Blume–Capel model on the two-layer bcc(110) film, with J₁, J₁′, J₂, h and D

The infinite two-layer bcc(110) film consists of the integer points (x, y, z) with z = 0 or 1 and x + y + z even, with metric R² = x² + 2y² + 2z². Each site has a spin S = 0 or ±1, and H = Σ J SᵢSⱼ + Σ D Sᵢ² − Σ h Sᵢ, counting each pair once, with couplings labelled by symmetry class.

class | R² | example | pairs per site
1 | 3 | (0,0,0) to (1,1,0), Δz = 0 | 2
1′ | 3 | (0,0,0) to (1,0,1), Δz = ±1 | 1
2 | 4 | (0,0,0) to (0,1,1), Δz = ±1 | 1

Bound the ground-state energy per site, E₀, for (J₁, J₁′, J₂, h, D) = (10, 5, 2, 40, 8), (6, 5, 2, 32, −1) and (12, 6, 8, 55, 8).

With spatial averages M = ⟨S⟩, Q = ⟨S²⟩ and C = ⟨SᵢSⱼ⟩, the energy per site is E = 2J₁C₁ + J₁′C₁′ + J₂C₂ − hM + DQ. An inequality that holds in every state of a small cluster can be averaged over all the cluster's symmetry images. That makes it a linear constraint on these moments in any configuration, periodic or not. Below, a, b, c, … are the values on a cluster's sites, in order, and brackets give the classes of their pairs. Each step adds a constraint that the last optimum violates, and minimizes E again. The steps were picked from a wider search, with the final certificate known.

For (10, 5, 2, 40, 8), E = −40M + 8Q + 20C₁ + 5C₁′ + 2C₂. Term by term, E ≥ −67 at the moments (M, Q, C₁, C₁′, C₂) = (1, 0, −1, −1, −1).
On the site a (0,0,0), the integer N = a has ⟨N⟩ = M and ⟨N²⟩ = Q, so N(N−1) ≥ 0 gives L₁ = −M + Q ≥ 0. It was −1 at the last optimum; now linear programming gives E ≥ −59 at (1, 1, −1, −1, −1).
On (0,0,0), (1,1,0) [in class 1], (a+b−1)(a+b−2) ≥ 0 gives L₂ = 1 − 3M + Q + C₁ ≥ 0. It was −2; now E ≥ −97/3 at (1/3, 1, −1, −1, −1).
On the sites of L₂, (a+b)(a+b−1) ≥ 0 gives L₃ = −M + Q + C₁ ≥ 0. It was −1/3; now E ≥ −29 at (1/2, 1, −1/2, −1, −1).
On (0,0,0), (1,0,1) [in class 1′], (a+b)(a+b−1) ≥ 0 gives L₄ = −M + Q + C₁′ ≥ 0. It was −1/2; now E ≥ −53/2 at (1/2, 1, −1/2, −1/2, −1).
On (0,0,0), (0,1,1) [in class 2], (a+b−1)(a+b−2) ≥ 0 gives L₅ = 1 − 3M + Q + C₂ ≥ 0. It was −1/2; now E ≥ −51/2 at (1/2, 1, −1/2, −1/2, −1/2).
On the sites of L₂, −a − b + ab ≥ −1 in all 3² states, so L₆ = 1 − 2M + C₁ ≥ 0. It was −1/2; now E ≥ −19 at (0, 1, −1, −1, −1).
On the triangle a (0,0,0), b (1,1,0), c (1,0,1) [ab in class 1; ac in 1′; bc in 2], −2a − b − c + 2a² + 2ab + 2ac + bc ≥ −1 in all 3³ states, so L₇ = 1 − 4M + 2Q + 2C₁ + 2C₁′ + C₂ ≥ 0. It was −2; now E ≥ −16 at (1/2, 1/2, 0, 0, 0).
On the sites of L₇, −5a − 3b − 3c + 3a² + b² + c² + 4ab + 4ac + 2bc ≥ −2 in all 3³ states, so L₈ = 2 − 11M + 5Q + 4C₁ + 4C₁′ + 2C₂ ≥ 0. It was −1; now E ≥ −31/2 at (1/4, 3/4, −1/2, −1/2, 1/2).
The certificate is E + 31/2 = (5/2)L₃ + L₄ + (27/2)L₆ + L₇ + (1/2)L₈, in which no term is negative. From above, a search of periodic cells suggests S = −1 where 2x + z ≡ 0 mod 4; S = 0 for 1; otherwise S = +1 (4-site cell). Per cell SᵢSⱼ sums to −4 over 8, −2 over 4 and 2 over 4 pairs, which matches the optimum, so E₀ = −31/2.
Relative to the ordering energy (a uniformly random configuration’s energy minus this one’s), 16/3 + 31/2 = 125/6, the gap went 247%, 209%, 81%, 65%, 53%, 48%, 17%, 2.4%, 0, and dropping one constraint reopens it to 12% (L₃), 1.2% (L₄), 31% (L₆), 2.4% (L₇) or 2.4% (L₈). For general couplings the multipliers are (4J₁ − 2J₁′ − 2J₂ − h + 3D)/4 on L₃, J₁′ − 2J₂ on L₄, (4J₁ + 2J₁′ − 6J₂ + h − 3D)/4 on L₆, (4J₁ + 2J₁′ − h − D)/2 on L₇ and (2J₂ + h + D − 4J₁ − 2J₁′)/4 on L₈. Varying h alone, the proof holds for 38 ≤ h ≤ 42. Below 38 the structure is beaten by S = −1 where x ≡ 0 mod 2; otherwise S = +1 (4-site cell), with moments (0, 1, −1, −1, 1). Above 42 it is beaten by S = +1 where x ≡ 0 mod 2; otherwise S = 0 (4-site cell), with moments (1/2, 1/2, 0, 0, 1/2).

For (6, 5, 2, 32, −1), E = −32M − Q + 12C₁ + 5C₁′ + 2C₂. With L₁ to L₈, E ≥ −139/7 at (5/7, 1, 3/7, −2/7, 1/7).
On the sites of L₄, −a − b + ab ≥ −1 in all 3² states, so L₉ = 1 − 2M + C₁′ ≥ 0. It was −5/7; now E ≥ −202/11 at (5/11, 1, −1/11, −1/11, −7/11).
On the sites of L₅, (a+b)(a+b−1) ≥ 0 gives L₁₀ = −M + Q + C₂ ≥ 0. It was −1/11; now E ≥ −128/7 at (3/7, 1, −1/7, −1/7, −4/7).
On the tetrahedron a (0,0,0), b (1,1,0), c (1,0,1), d (0,1,1) [ab, cd in 1; ac, bd in 1′; ad, bc in 2], N = a+b+c+d has ⟨N⟩ = 4M and ⟨N²⟩ = 4Q + 4C₁ + 4C₁′ + 4C₂, so (N−1)(N−2) ≥ 0 gives L₁₁ = 1 − 6M + 2Q + 2C₁ + 2C₁′ + 2C₂ ≥ 0. It was −9/7; now E ≥ −17 at (5/8, 1, 1/4, 1/4, −1/8).
The certificate is E + 17 = 10L₆ + 3L₉ + L₁₁ + 3(1 − Q). Take S = −1 where 2x + z ≡ 1 mod 4; otherwise S = +1 (4-site cell). Per cell SᵢSⱼ sums to 0 over 8, 0 over 4 and 0 over 4 pairs, and the moments are (1/2, 1, 0, 0, 0), so E₀ = −17.
Relative to the ordering energy, −2/3 + 17 = 49/3, the gap went 17%, 8.3%, 7.9%, 0, and dropping one constraint reopens it to 31% (L₆), 15% (L₉) or 7.9% (L₁₁). The simpler choice of S = +1 everywhere has moments (1, 1, 1, 1, 1), so the certificate's nonzero term is L₁₁ = 3, and it lies 3 above the lower bound.

For (12, 6, 8, 55, 8), E = −55M + 8Q + 24C₁ + 6C₁′ + 8C₂. With L₁ to L₁₁, E ≥ −21 at (0, 1, −1, 1/2, −1).
On the sites of L₇, −a − 2b − c + 2b² + 2ab + ac + 2bc ≥ −1 in all 3³ states, so L₁₂ = 1 − 4M + 2Q + 2C₁ + C₁′ + 2C₂ ≥ 0. It was −1/2; now E ≥ −83/4 at (1/4, 3/4, −1/2, 1/2, −1/2).
The certificate is E + 83/4 = (35/2)L₆ + (3/2)L₁₀ + (11/4)L₁₁ + (1/2)L₁₂. Take S = −1 where 2x + z ≡ 0 mod 4; S = 0 for 3; otherwise S = +1 (4-site cell). Per cell SᵢSⱼ sums to −4 over 8, 2 over 4 and −2 over 4 pairs, which matches the optimum, so E₀ = −83/4.
Relative to the ordering energy, 16/3 + 83/4 = 313/12, the gap went 0.96%, 0, and dropping one constraint reopens it to 34% (L₆), 1.4% (L₁₀), 11% (L₁₁) or 0.96% (L₁₂). For general couplings the multipliers are D − J₂ on L₃, (h − 2J₁′ − D)/2 on L₆, (h + D − 4J₁ − 2J₁′)/2 on L₁₀, (2J₁′ + h + D − 4J₁ − 2J₂)/4 on L₁₁ and (4J₁ + 2J₂ − h − D)/2 on L₁₂. Varying h alone, the proof holds for 52 ≤ h ≤ 56. Above 56 the structure is beaten by S = +1 where y ≡ 0 mod 2; otherwise S = 0 (4-site cell), with moments (1/2, 1/2, 0, 1/2, 0).

The searches whose results were kept took 0.3 s.